A strict-correlation bound on the ground state of three electrons hopping on 7 sites in a row

A finite lattice model has three spin-½ electrons, at most two per site. The sites are at A 0, B 1, C 2, D 3, E 4, F 5, G 6. The screened pair energy 120 exp(−r/2)/r is rounded to w = 73, 22, 9, 4, 2, 1 at distances r = 1, 2, 3, 4, 5, 6. A pair on one site has w = 110. A trap 7r² around D gives the rounded site energies v = A 63, B 28, C 7, D 0, E 7, F 28, G 63. With n_i counting the particles on site i, the Hamiltonian is Ĥ = T + Σ v_i n_i + W, where W is the total repulsion and T hops with amplitude −t = −10 along the bonds AB, BC, CD, DE, EF, FG. E₀ is its lowest eigenvalue.

Bounds are rounded outwards (lower ones down, upper ones up). Gaps come from the printed numbers.

The pair energies are
    A   B   C   D   E   F   G
A 110  73  22   9   4   2   1
B     110  73  22   9   4   2
C         110  73  22   9   4
D             110  73  22   9
E                 110  73  22
F                     110  73
G                         110

Upper bounds. Without hopping, the best configuration (list of occupied sites) is BDF, with repulsion 22 + 4 + 22 = 48 and site energy 56, so E₀ ≤ 104. A trial vector from diagonalizing 147 states of least |S_z| gives E₀ ≤ 85.63, with ⟨n⟩ = A 0.15, B 0.78, C 0.15, D 0.85, E 0.15, F 0.78, G 0.15 (rounding makes them total 3.01). Gaps are relative to the 18.37 that hopping gains.

Lower bounds. For any potential u, Ĥ = (T + Σ (v_i + u_i) n_i) + (W − Σ u_i n_i). The first part describes free fermions, and is at least the sum of its lowest filled levels, which are rounded down here. The second is classical, and is at least its minimum over the 77 configurations.
1. Take u = 0. The filled levels sum to −2·12.11 + 2.75 = −21.47. The classical minimum is 19, at ADG. So E₀ ≥ −2.47 (gap 480%).
2. Take u = −v, which leaves bare hopping. The filled levels sum to −2·18.48 − 14.15 = −51.11. The classical minimum is 48 + 56 = 104, at BDF. So E₀ ≥ 52.89 (gap 178%).
3. Take the mean field of the trial occupations, Σ_{j≠i} w_ij ⟨n_j⟩ + 55⟨n_i⟩, rounded and shifted: u = (0, 10, 63, 28, 63, 10, 0). The filled levels sum to 2·22.89 + 32.12 = 77.90. The classical minimum is 48 − 126 = −78, at ACE (tied with CEG). So E₀ ≥ −0.10 (gap 467%).
4. Maximize over u, which is Kohn–Sham theory with the strictly correlated functional, and round: u = (0, 31, 60, 58, 60, 31, 0). The filled levels sum to 2·43.52 + 47.45 = 134.49. The classical minimum is 48 − 120 = −72, at ACE (tied with BDF and CEG). So E₀ ≥ 62.49 (gap 126%).

Before u is rounded, mixtures of the free ground states and of the classical minima share one density, A 0.20, B 0.60, C 0.40, D 0.60, E 0.40, F 0.60, G 0.20 (uncertified). The determinant of the filled levels is itself a trial state, with energy at most 118.4, which is worse than not hopping at all. The gap of 23.14 has two sources: the trial vector lies 11.98 above step 4's sum of levels and 11.16 above its classical minimum. Eight of the vector's likeliest configurations are
configuration | repulsion W | Σu | W − Σu above its minimum | probability
BDF | 22 + 4 + 22 = 48 | 120 | 0 | 0.548
ADF | 9 + 2 + 22 = 33 | 89 | 16 | 0.089
BDG | 22 + 2 + 9 = 33 | 89 | 16 | 0.089
BDE | 22 + 9 + 73 = 104 | 149 | 27 | 0.041
CDF | 73 + 9 + 22 = 104 | 149 | 27 | 0.041
BCF | 73 + 4 + 9 = 86 | 122 | 36 | 0.032
BEF | 9 + 4 + 73 = 86 | 122 | 36 | 0.032
ACF | 22 + 2 + 9 = 33 | 91 | 14 | 0.019

Changing the hopping, with u optimized anew and each gap relative to that hopping's gain:
t | E₀ ≥, with u = 0 | E₀ ≥, best u | E₀ ≤ | gap
2 | 23.7 | 99.86 | 103.20 | 418%
5 | 15.6 | 86.95 | 99.08 | 247%
10 | −2.5 | 62.49 | 85.63 | 126%
15 | −23.1 | 37.37 | 66.98 | 80%
50 | −188.2 | −140.44 | −97.50 | 21%
200 | −946.1 | −904.79 | −856.64 | 5.0%